Metropolis dynamics of the antiferromagnetic Ising chain in a field

Each site of an infinite chain has a spin + or −. A configuration's weight has a factor 1/2 for each pair of equal neighbours and 3/2 for each + spin. Each site flips at the rate min(1, new weight/old weight). Bound the generator's gap Δ in equilibrium.

All bounds are rounded outwards (lower ones down, upper ones up), and the certificate's g − Σa is rounded down. The percentage width comes from the printed bounds, as does the percentage after “at least”, which is rounded down.

Minus the generator is H = Σhᵢ, where hᵢ flips site i (the dot), and is a projector times the sum g of its two rates:
context | + → − | − → + | g
+·+ | 1 | 3/8 | 11/8
+·− −·+ | 2/3 | 1 | 5/3
−·− | 1/6 | 1 | 7/6

Path coupling gives Δ ≥ κ if a one-site difference between two copies always heals faster, by κ, than it spreads. It spreads to a neighbour at the difference of that neighbour's two flip rates. The worst contexts, one for each net rate:
context | healing rate | spreading rates at offsets −1,1 | net
−+·−− | 5/3 | 1/2, 0 | 7/6
++·++ | 11/8 | 1/3, 1/3 | 17/24
++·+− | 11/8 | 1/3, 1/2 | 13/24
−+·+− | 11/8 | 1/2, 1/2 | 3/8
+−·−+ | 7/6 | 5/8, 5/8 | −1/12
So it fails.

On 2 free sites (in parentheses) between fixed ones, the nonzero blocks of H are
+(++,+−,−+,−−)+: [[48,−24,−24,0], [−9,25,0,−16], [−9,0,25,−16], [0,−24,−24,48]]/24, eigenvalues 0, 25/24, 2, 73/24
+(++,+−,−+,−−)− (and 1 more with this spectrum): [[40,−16,−24,0], [−24,40,0,−16], [−9,0,13,−4], [0,−24,−24,48]]/24, characteristic polynomial x(216x³ − 1269x² + 2259x − 1204), eigenvalues 0, 0.995, 1.85, 3.03
−(++,+−,−+,−−)−: [[8,−4,−4,0], [−6,7,0,−1], [−6,0,7,−1], [0,−6,−6,12]]/6, eigenvalues 0, 7/6, 11/6, 8/3

On 3 free sites, the nonzero blocks of H are
+(+++,++−,+−+,+−−,−++,−+−,−−+,−−−)+: [[72,−24,−24,0,−24,0,0,0], [−9,49,0,−16,0,−24,0,0], [−9,0,41,−16,0,0,−16,0], [0,−24,−24,64,0,0,0,−16], [−9,0,0,0,49,−24,−16,0], [0,−9,0,0,−9,22,0,−4], [0,0,−24,0,−24,0,64,−16], [0,0,0,−24,0,−24,−24,72]]/24, eigenvalues 0, 0.833, 1.48, 2.08, 2.33, …
+(+++,++−,+−+,+−−,−++,−+−,−−+,−−−)− (and 1 more with this spectrum): [[64,−16,−24,0,−24,0,0,0], [−24,64,0,−16,0,−24,0,0], [−9,0,29,−4,0,0,−16,0], [0,−24,−24,64,0,0,0,−16], [−9,0,0,0,41,−16,−16,0], [0,−9,0,0,−24,37,0,−4], [0,0,−24,0,−24,0,52,−4], [0,0,0,−24,0,−24,−24,72]]/24, eigenvalues 0, 0.881, 1.47, 2.09, 2.28, …
−(+++,++−,+−+,+−−,−++,−+−,−−+,−−−)−: [[56,−16,−24,0,−16,0,0,0], [−24,56,0,−16,0,−16,0,0], [−9,0,17,−4,0,0,−4,0], [0,−24,−24,52,0,0,0,−4], [−24,0,0,0,56,−16,−16,0], [0,−24,0,0,−24,52,0,−4], [0,0,−24,0,−24,0,52,−4], [0,0,0,−24,0,−24,−24,72]]/24, eigenvalues 0, 0.866, (27 − √97)/12, 2.01, 2.37, …

A short certificate, checked exactly, is M = {h₁,h₂} + ΣᵢΣ_P aᵢ(P) g(P) Pᵢ ≥ 0, where h = Σg(P) P, with one projector P for each context:
context | g | a₁, a₂ | g − Σa
+·+ | 11/8 | 0.4, 0.41 | 0.565
+·− | 5/3 | 0.6, 0.5 | 0.566
−·+ | 5/3 | 0.5, 0.6 | 0.566
−·− | 7/6 | 0.3, 0.3 | 0.566
The anticommutators have total weight 1 at distance 1, as in H², and farther terms commute and have products ≥ 0. So the translates of M add up to at most H² − 0.565H, and Δ ≥ 0.565.

The transfer matrix on +, − is [[3,4], [6,2]]/4. From 8x² − 10x − 9 = 0 its top eigenvalue is (5 + √97)/8, with left vector (1, 0.7374) and right (1, 1.106). Unrounded, these give P(++) = 0.223, P(+−) = 0.328, P(−+) = 0.328, P(−−) = 0.121.

Upper bounds. A test function Σₓe^(ikx)uₓ gives Δ ≤ f/S, its Dirichlet form over its variance, per site. Below, [w] is 1 where the string w occurs and 0 elsewhere. For u = spin at k = π, f sums probability × rate × |change|² over one direction of each move that contributes: +(−→+)+ 0.2398 × 3/8 × 4; +(−→+)− 0.08842 × 1 × 4; −(−→+) 0.1210 × 1 × 4. S is the Fourier sum of the covariances at all distances, and both come from unrounded values. The best few distinct bounds from each length of string, with k the best multiple of π/2 or π/3 for each u:
u | mean | covariance at distance 0, 1, … | k | S | f | Δ ≤
spin | 0.102 | 0.990, −0.323, 0.106 | π | 1.949 | 1.197 | 0.615
[++] | 0.223 | 0.173, 0.0404, −0.0132 | 2π/3 | 0.155 | 0.267 | 1.73
[+−] | 0.328 | 0.220, −0.108, 0.0352 | π | 0.540 | 0.476 | 0.882
[+−+] | 0.240 | 0.182, −0.0575, 0.0469 | π | 0.4366 | 0.3016 | 0.691
[−+−] | 0.196 | 0.157, −0.0383, 0.0469 | π | 0.373 | 0.309 | 0.829
[+−+−] | 0.143 | 0.122, −0.0204, 0.0418, −0.0204 | π | 0.308 | 0.309 | 1.01
Optimizing u on 2, 3, 4, 7, 9 sites (2, 4, 8, 64, 256 parameters, 0.5 s) gives Δ ≤ 0.6143, 0.60955, 0.609276, 0.609249, 0.609249 at k = π.

Lower bounds. Let εₘ be the least nonzero level of m consecutive terms with the worst fixed boundary. Terms more than 1 apart commute, so their products are ≥ 0, and ‖h‖ ≤ 5/3. Squaring the block and adding its translates, as Knabe did, then gives Δ ≥ (mεₘ − 5/3)/(m − 1). Gosset and Mozgunov's weights j(m + 1 − j) on the terms give (75/77)(ε₈ − 1/9) at m = 8. More flexibly, a semidefinite program makes Σᵢⱼhᵢhⱼ/(m − |i − j|) − γΣhᵢ/m + Y⊗1 − 1⊗Y ≥ 0 on the block, where Y acts on the excited states of m − 1 terms, within each class of strings that they connect. Over all translates Y cancels and only distant products are missing, so H² ≥ γH and Δ ≥ γ.
m | largest matrix | εₘ ≥ | that boundary | Knabe | Gosset–Mozgunov | unknowns in Y | γ | seconds
2 | 4 | 0.9946 | +…− | 0.322 | 0.322 | 4 | 0.574 | 0.02
3 | 8 | 0.8328 | +…+ | 0.415 | 0.462 | 24 | 0.6047 | 0.02
4 | 16 | 0.7685 | +…+ | 0.469 | 0.518 | 112 | 0.6082 | 0.04
5 | 32 | 0.7181 | +…+ | 0.480 | 0.525 | 480 | 0.60903 | 0.1
6 | 64 | 0.6917 | +…+ | 0.496 | 0.532 | 1984 | 0.609212 | 2
7 | 128 | 0.6726 | +…+ | 0.506 | 0.533 | – | not run | 0.04
8 | 256 | 0.6598 | +…+ | 0.515 | 0.534 | – | not run | 0.2

What mattered at m = 6. Each version of that inequality is limited by a worst block state (uncertified), whose products at distance 0, 1, … add up to about the best γ, in units of its energy. With Y = 0 it has 6, 18, 26, 26, 18, 6% of its energy on successive terms, whereas Y forces equal shares.
version | % of its energy in the leading contexts | products by distance | γ
Y = 0 | +·+: 33, +·−: 27, −·+: 27, −·−: 13 | 1.507, −0.985, 0.009, 0.0004, ≈0, ≈0 | 0.531
no products beyond distance 1 | +·+: 32, +·−: 26, −·+: 26, −·−: 16 | 1.495, −0.898 | 0.596
full | +·+: 32, +·−: 27, −·+: 27, −·−: 14 | 1.504, −0.903, 0.008, 0.0004, ≈0, ≈0 | 0.609212

So 0.609212 ≤ Δ ≤ 0.609249, a width of 0.0061% of the upper bound. The level ε₈ exceeds Δ by at least 8.2%.